Lattice gas on the breathing pyrochlore lattice, with V₁, V₂, V₄, W₁ and W₂

The infinite breathing pyrochlore lattice has sites (0,0,0), (2,2,0), (2,0,2), (0,2,2), repeated with periods (5,5,0), (5,0,5) and (0,5,5), with metric R² = x² + y² + z². Each site has an occupation n = 0 or 1, and H = Σ V nᵢnⱼ + Σ W nᵢnⱼnₖ, counting each pair once, with couplings labelled by symmetry class. W₁ acts on every image of the equilateral triangle (0,0,0), (2,2,0), (2,0,2) (1 per site). W₂ acts on every image of the equilateral triangle (−3,0,−3), (−3,−3,0), (0,0,0) (1 per site).

class | R² | example | pairs per site
1 | 8 | (0,0,0) to (2,2,0) | 3/2
2 | 18 | (−3,−3,0) to (0,0,0) | 3/2
4 | 50 | (0,0,0) to (−5,5,0) | 3

Bound the least energy per site E₀ at each density θ from 0 to 1, for (V₁, V₂, V₄, W₁, W₂) = (4, 1, 1, −2, 1) and (−4, 3, 1, 2, 1).

With spatial averages θ = ⟨n⟩, P = ⟨nᵢnⱼ⟩ and T = ⟨nᵢnⱼnₖ⟩, the energy per site is E = (3/2)V₁P₁ + (3/2)V₂P₂ + 3V₄P₄ + W₁T₁ + W₂T₂. An inequality that holds in every state of a small cluster can be averaged over all the cluster's symmetry images. That makes it a linear constraint on these moments in any configuration, periodic or not. Below, a, b, c, … are the values on a cluster's sites, in order, and brackets give the classes of their pairs. Coexisting domains of two structures attain the chord between their points (θ, E). Kanamori's method proves a chord to be E₀ by writing E minus the chord as a sum of nonnegative terms.

For (4, 1, 1, −2, 1), E = 6P₁ + (3/2)P₂ + 3P₄ − 2T₁ + T₂. A search of periodic cells suggests these structures, with moments (θ, P₁, P₂, P₄, T₁, T₂):
I: the empty lattice; (0, 0, 0, 0, 0, 0); E = 0
II: particles only at (5,2,−3), (0,0,0), (−3,5,2), (2,−3,5), with periods (10,0,0), (0,10,0), (0,0,10) (16-site cell, space group P2₁3); (1/4, 0, 0, 0, 0, 0); E = 0
III: particles only at (2,0,−8), (5,2,−3), (7,−3,0), (0,0,0), (−8,2,0), (12,2,0), (5,5,0), (0,−8,2), (0,2,2), (−3,5,2), (−3,0,7), (0,0,10), with periods (5,5,10), (−5,10,5), (10,10,−10) (36-site cell, space group P3₂); (1/3, 1/18, 1/18, 0, 0, 0); E = 5/12
IV: particles only where 2x + y ≡ 0, 1, 2, 9 mod 10 (8-site cell, space group C222₁); (1/2, 1/6, 1/6, 1/6, 0, 0); E = 7/4
V: vacancies only at (−3,0,−3), (7,0,−3), (5,2,−3), (0,0,0), (−8,2,0), (12,2,0), (5,5,0), (−3,7,0), (0,−8,2), (0,2,2), (0,0,10), (2,0,12), with periods (5,5,10), (−5,10,5), (10,10,−10) (36-site cell, space group P3₁); (2/3, 7/18, 7/18, 1/3, 1/6, 1/6); E = 15/4
VI: vacancies only at (5,2,−3), (0,0,0), (−3,5,2), (2,−3,5), with periods (10,0,0), (0,10,0), (0,0,10) (16-site cell, space group P2₁3); (3/4, 1/2, 1/2, 1/2, 1/4, 1/4); E = 5
VII: the full lattice; (1, 1, 1, 1, 1, 1); E = 19/2

On the equilateral triangle a (0,0,0), b (2,2,0), c (2,0,2) [all pairs in class 1; abc in T₁], ⟨ab(1−c) + ac(1−b) + bc(1−a)⟩ = 3P₁ − 3T₁, so L₁ = P₁ − T₁ ≥ 0.
Chord I–II is exact, as E = 2L₁ + 4P₁ + (3/2)P₂ + 3P₄ + T₂ ≥ 0.
On the regular tetrahedron a (0,−3,−3), b (−3,0,−3), c (−3,−3,0), d (0,0,0) [all pairs in class 2], the integer N = a+b+c+d has ⟨N⟩ = 4θ and ⟨N²⟩ = 4θ + 12P₂, so (N−1)(N−2) ≥ 0 gives L₂ = 1 − 4θ + 6P₂ ≥ 0.
On the regular tetrahedron a (0,0,0), b (2,2,0), c (2,0,2), d (0,2,2), add these lines, whose means follow the arrows:
  −4(a + b + c + d) → −16θ
  4(ab + ac + ad + bc + bd + cd) → 24P₁
  −3(abc + abd + acd + bcd) → −12T₁
Over 2⁴ states the least sum is −4, so L₃ = 1 − 4θ + 6P₁ − 3T₁ ≥ 0.
Chord II–III is exact, as E − (5θ − 5/4) = (1/4)L₂ + L₃ + 3P₄ + T₁ + T₂ ≥ 0.
On (0,0,0), (−5,5,0), (−5,0,5) [all pairs in class 4], (a+b+c−1)(a+b+c−2) ≥ 0 gives L₄ = 1 − 3θ + 3P₄ ≥ 0.
Chord III–IV is exact, as E − (8θ − 9/4) = (1/4)L₂ + L₃ + L₄ + T₁ + T₂ ≥ 0.
On (−3,0,−3), (−3,−3,0), (0,0,0) [all pairs in class 2; abc in T₂], L₅ = ⟨(1−a)(1−b)(1−c)⟩ = 1 − 3θ + 3P₂ − T₂ ≥ 0.
On the sites of L₁, L₆ = ⟨(1−a)(1−b)(1−c)⟩ = 1 − 3θ + 3P₁ − T₁ ≥ 0.
On the regular tetrahedron a (0,−3,−3), b (−3,0,−3), c (−3,−3,0), d (0,0,0), add:
  a + b + c + d → 4θ
  −2(ab + ac + ad + bc + bd + cd) → −12P₂
  3(abc + abd + acd + bcd) → 12T₂
Over 2⁴ states the least sum is 0, so L₇ = θ − 3P₂ + 3T₂ ≥ 0.
Chord IV–V is exact, as E − (12θ − 17/4) = L₄ + (5/4)L₅ + 2L₆ + (3/4)L₇ ≥ 0.
On (0,0,0), (−5,5,0) [in class 4], L₈ = ⟨(1−a)(1−b)⟩ = 1 − 2θ + P₄ ≥ 0.
Chord V–VI is exact, as E − (15θ − 25/4) = (5/4)L₅ + 2L₆ + (3/4)L₇ + 3L₈ ≥ 0.
On the sites of L₅, ⟨a(1−b)(1−c) + b(1−a)(1−c) + c(1−a)(1−b)⟩ = 3θ − 6P₂ + 3T₂, so L₉ = θ − 2P₂ + T₂ ≥ 0.
Chord VI–VII is exact, as E − (18θ − 17/2) = (7/2)L₅ + 2L₆ + 3L₈ + (9/2)L₉ ≥ 0.

So at chemical potential μ the ground state has θ = 1/4 for 0 < μ < 5, θ = 1/3 for 5 < μ < 8, θ = 1/2 for 8 < μ < 12, θ = 2/3 for 12 < μ < 15 and θ = 3/4 for 15 < μ < 18. A linear program at fixed θ also bounds E₀, starting from the range that the one-site moment leaves each term alone (Fréchet's inequalities). The table gives its bound at the θ of II, III, IV, V and VI as larger clusters are admitted, and the worst gap there, relative to the 3/4 by which IV beats a random arrangement with the same θ, which has E = 5/2.

θ | 1/4 | 1/3 | 1/2 | 2/3 | 3/4 | gap
each term alone (Fréchet) | −1/2 | −2/3 | −1 | 13/6 | 4 | 367%
plus L on ≤ 3 sites | 0 | 0 | 7/4 | 7/2 | 5 | 56%
plus L on ≤ 4 sites | 0 | 5/12 | 7/4 | 15/4 | 5 | 0

For (−4, 3, 1, 2, 1), E = −6P₁ + (9/2)P₂ + 3P₄ + 2T₁ + T₂. The candidates are:
I: θ = 0, E = 0
VIII: particles only at (0,0,0), (2,2,0), (2,0,2), (0,2,2), with periods (10,0,0), (0,10,0), (0,0,10) (16-site cell, space group P-43m); (1/4, 1/4, 0, 0, 1/4, 0); E = −1
IX: particles only where y ≡ 0 mod 2 (8-site cell, space group P-4m2); (1/2, 1/2, 1/6, 1/6, 1/2, 0); E = −3/4
X: vacancies only at (0,0,0), (2,2,0), (2,0,2), (0,2,2), with periods (10,0,0), (0,10,0), (0,0,10) (16-site cell, space group P-43m); (3/4, 3/4, 1/2, 1/2, 3/4, 1/4); E = 1
VII: θ = 1, E = 9/2

On the sites of L₁, ⟨a(1−b)(1−c) + b(1−a)(1−c) + c(1−a)(1−b)⟩ = 3θ − 6P₁ + 3T₁, so L₁₀ = θ − 2P₁ + T₁ ≥ 0.
Chord I–VIII is exact, as E + 4θ = 2L₁ + 4L₁₀ + (9/2)P₂ + 3P₄ + T₂ ≥ 0.
On a (0,−3,−3), b (5,2,−3), c (0,0,0), d (2,2,0), e (5,−3,2), f (2,0,2), add:
  −(a + b + e) → −3θ
  ac + bd + ef → 3P₂
  ab + ae + be → 3P₄
  −cdf → −T₁
Over 2⁶ states the least sum is −1, so L₁₁ = 1 − 3θ + 3P₂ + 3P₄ − T₁ ≥ 0.
Chord VIII–IX is exact, as E − (θ − 5/4) = (1/4)L₂ + 3L₁₀ + L₁₁ + T₂ ≥ 0.
On the sites of L₁₁, add:
  −2(a + b + e) → −6θ
  −(cd + cf + df) → −3P₁
  ac + bd + ef → 3P₂
  ab + ae + be → 3P₄
  cdf → T₁
Over 2⁶ states the least sum is −3, so L₁₂ = 3 − 6θ − 3P₁ + 3P₂ + 3P₄ + T₁ ≥ 0.
Chord IX–X is exact, as E − (7θ − 17/4) = L₁ + (5/4)L₅ + (3/4)L₇ + 2L₁₀ + L₁₂ ≥ 0.
Chord X–VII is exact, as E − (14θ − 19/2) = 2L₁ + (13/2)L₅ + 3L₈ + (15/2)L₉ + 4L₁₀ ≥ 0.
So θ = 1/4 for −4 < μ < 1, θ = 1/2 for 1 < μ < 7 and θ = 3/4 for 7 < μ < 14. At θ = 1/2 the linear program's bound, with Fréchet's inequalities always kept, drops from −3/4 to −5/4 without L₁₀. No other single L matters there.

The searches whose results were kept took 0.9 s.